Exactly solvable pieces for the mixed-spin (1/2, 1) Heisenberg model on a 1/4-depleted face-centred cubic lattice, J = (−1, 3/4, 1/3, 1/2)

Spins 1/2 (A sites) and 1 (B sites) sit on an infinite face-centred cubic lattice with 1/4 of its sites removed. Its 3D cell has three sites (A, B1, B2), and B1(1,0,0) is B1 shifted by (1,0,0) cells. Each cell's 13 bonds form four symmetry classes:
class 1, J₁ = −1: A–B1, A–B1(1,0,0), A–B1(0,0,1), A–B1(1,0,1), A–B2, A–B2(1,0,0), A–B2(0,−1,0), A–B2(1,−1,0) (making a connected net)
class 2, J₂ = 3/4: B1–B1(1,0,0), B2–B2(1,0,0) (making chains)
class 3, J₃ = 1/3: A–A(1,0,0) (making chains)
class 4, J₄ = 1/2: B1–B2, B1–B2(0,−1,−1) (making chains)
H = Σ J Sᵢ·Sⱼ counts each bond once, with ħ = 1. Bound the ground-state energy per site, e.

Decimal bounds are rounded outwards (lower ones down, upper ones up). Gaps and percentages come from the printed numbers.

Let cₖ be the mean of ⟨S·S⟩ over class k. The classes have 8/3, 2/3, 1/3 and 2/3 bonds per site, so e = −(8/3)c₁ + (1/2)c₂ + (1/9)c₃ + (1/3)c₄. An operator inequality on a small piece, averaged over its symmetry copies, constrains c₁, c₂, c₃ and c₄ in any state. Minimizing e under such constraints gives a lower bound. A piece's sites are numbered as listed, and a sum of spins shares its letter with its quantum number.

Single bonds allow −1 ≤ c₁ ≤ 1/2 for spins 1/2 and 1, −2 ≤ c₂, c₄ ≤ 1 for spins 1 and 1 and −3/4 ≤ c₃ ≤ 1/4 for spins 1/2 and 1/2, so e ≥ −37/12, with the optimum c = (1/2, −2, −3/4, −2).

Stars.
(a) On the two-arm star {A, A(1,0,0), A(−1,0,0)}, K = S₂+S₃ and T = S₁+K give S₁·K = (1/2)T(T+1) − (1/2)K(K+1) − 3/8, with minimum −1 at (K, T) = (1, 1/2) (next 0 at (0, 1/2), then 1/2 at (1, 3/2)). Its two bonds of class 3 give 2c₃ ≥ −1, which the last optimum's −3/2 violates.
(b) On the three-arm star {B1, B2, B1(1,0,0), B1(−1,0,0)}, K = S₂+S₃+S₄ and T = S₁+K give S₁·K = (1/2)T(T+1) − (1/2)K(K+1) − 1, with minimum −4 at (K, T) = (3, 2) (next −3 at (2, 1), then −2 at (1, 0)). Its bonds 1–3, 1–4 (class 2) and 1–2 (class 4) give 2c₂ + c₄ ≥ −4, which the last optimum's −6 violates.
(c) On the four-arm star {B1, B2, B1(1,0,0), B1(−1,0,0), B2(0,−1,−1)}, K = S₂+S₃+S₄+S₅ and T = S₁+K give S₁·K = (1/2)T(T+1) − (1/2)K(K+1) − 1, with minimum −5 at (K, T) = (4, 3) (next −4 at (3, 2), then −3 at (2, 1)). Its bonds 1–3, 1–4 (class 2) and 1–2, 1–5 (class 4) give 2c₂ + 2c₄ ≥ −5, which the last optimum's −8 violates.
By c₁ ≤ 1/2, (a), (b) and (c), e = (8/3)(−c₁) + (1/18)(2c₃) + (1/6)(2c₂ + c₄) + (1/12)(2c₂ + 2c₄) ≥ −4/3 − 1/18 − 2/3 − 5/12 = −89/36, now at c = (1/2, −3/2, −1/2, −1).

Simplices gain nothing, as c = (1/2, −3/2, −1/2, −1) still satisfies all 4 inequalities kept for these pieces, which aren't listed here.

Complete multipartite pieces gain nothing, as c = (1/2, −3/2, −1/2, −1) still satisfies all 7 inequalities kept for these pieces, which aren't listed here.

Pieces with weighted inner bonds.
(d) On the triangle {B1, A, A(−1,0,0)}, K = S₂+S₃ and T = S₁+K give −S₁·K + S₂·S₃ = −(1/2)T(T+1) + K(K+1) + 1/4, with minimum −3/4 at (K, T) = (0, 1) and (1, 2) (next 5/4 at (1, 1), then 9/4 at (1, 0)). Its bonds 1–2, 1–3 (class 1) and 2–3 (class 3), counted with their weights, give −2c₁ + c₃ ≥ −3/4, which the last optimum's −3/2 violates.
(e) On the triangle {A, B1, B1(1,0,0)}, K = S₂+S₃ and T = S₁+K give −2S₁·K + S₂·S₃ = −T(T+1) + (3/2)K(K+1) − 5/4, with minimum −2 at (K, T) = (0, 1/2) and (1, 3/2) (next −1 at (2, 5/2), then 1 at (1, 1/2)). Its bonds 1–2, 1–3 (class 1) and 2–3 (class 2), counted with their weights, give −4c₁ + c₂ ≥ −2, which the last optimum's −7/2 violates.
(f) On the square pyramid {A, B1, B2(1,0,0), B2, B1(1,0,0)}, K = S₂+S₃, L = S₄+S₅, M = K+L and T = S₁+M give −2S₁·M + K·L = −T(T+1) + (3/2)M(M+1) − (1/2)L(L+1) − (1/2)K(K+1) + 3/4, with minimum −6 at (K, L, M, T) = (2, 2, 0, 1/2) and (2, 2, 1, 3/2) (next −5 at (2, 2, 2, 5/2)). Its bonds 1–2, 1–3, 1–4, 1–5 (class 1), 2–5, 3–4 (class 2) and 2–4, 3–5 (class 4), counted with their weights, give −8c₁ + 2c₂ + 2c₄ ≥ −6, which the last optimum's −9 violates.
(g) On the square pyramid {A, B1, B2(1,0,0), B2, B1(1,0,0)}, K = S₂+S₃, L = S₄+S₅, M = K+L and T = S₁+M give −4S₁·M + K·L = −2T(T+1) + (5/2)M(M+1) − (1/2)L(L+1) − (1/2)K(K+1) + 3/2, with minimum −7 at (K, L, M, T) = (2, 2, 1, 3/2) and (2, 2, 2, 5/2) (next −6 at (2, 2, 0, 1/2) and (2, 2, 3, 7/2)). Its bonds 1–2, 1–3, 1–4, 1–5 (class 1), 2–5, 3–4 (class 2) and 2–4, 3–5 (class 4), counted with their weights, give −16c₁ + 2c₂ + 2c₄ ≥ −7, which the last optimum's −13 violates.
By (d), (e), (f) and (g), e = (1/9)(−2c₁ + c₃) + (1/6)(−4c₁ + c₂) + (1/9)(−8c₁ + 2c₂ + 2c₄) + (1/18)(−16c₁ + 2c₂ + 2c₄) ≥ −1/12 − 1/3 − 2/3 − 7/18 = −53/36, now at c = (1/8, −3/2, −1/2, −1).

Trial states give upper bounds.
Put B2 down and A and B1 up, reversing with each step along the first axis. Then 4 of 8, 2 of 2, 1 of 1 and 2 of 2 bonds are antiparallel, so c = (0, −1, −1/4, −1) and e ≤ −31/36 < −0.8611.
On each antiparallel bond of class 2, 3 or 4, with i up and j down, now apply exp(−2iθ SˣᵢSʸⱼ), and write s = sin θ, u = cos θ. These gates commute, and a partner of spin S shortens a site's mean spin by u^(2S). Summing 2S over a site's partners gives m = 2 (A) and 8 (B1, B2). With g = uᵐ⁻¹, a gated bond's ⟨S·S⟩ is multiplied by gᵢgⱼ + s(gᵢ + gⱼ), and any other's by u^(2S) for each partner that its ends don't share:
  c₁ = 0
  c₂ = −u¹⁴ − 2su⁷
  c₃ = −(1/4)u² − (1/2)su
  c₄ = −u¹⁴ − 2su⁷
At s = 0.13, c ≈ (0, −1.13247, −0.31022, −1.13247) and e ≤ −0.9781.

Each row keeps the pieces above it, except in the last column. Gaps run from the exact fractions above to the −0.9781 of the gated state, relative to its magnitude.
pieces added | inequalities kept for these pieces (the strongest for each left side) | e ≥ | gap | e ≥ from these and single bonds
single bonds | 8 | −3.0834 | 215% | −3.0834
stars | 24 | −2.4723 | 153% | −2.4723
simplices | 4 | −2.4723 | 153% | −3.0834
complete multipartite pieces | 7 | −2.4723 | 153% | −2.7500
pieces with weighted inner bonds | 229 | −1.4723 | 51% | −1.4723
The last column also rests on:
  2c₂ + 2c₄ ≥ −6, from equal weights on the square {B1, B2(1,0,0), B2, B1(1,0,0)} (opposite corners first)
  for complete multipartite pieces, e = (8/3)(−c₁) + (1/6)c₂ + (1/9)c₃ + (1/6)(2c₂ + 2c₄) ≥ −4/3 − 1/3 − 1/12 − 1 = −11/4
Of the inequalities kept in all rows together, 256 aren't printed above, as no bound in the table needs them.

So −1.4723 ≤ e ≤ −0.9781. The gated state leaves slack 0.4398 in (d), 0.8675 in (e), 1.4701 in (f) and 2.4701 in (g). Multiplied by 1/9, 1/6, 1/9 and 1/18, that is 10%, 29%, 33% and 28% of the gap of 0.4942. With e ≤ −0.9781, single bonds and the lettered inequalities force c₁ ≥ −0.061; c₃ ≥ −0.500; c₄ ≤ 0.983.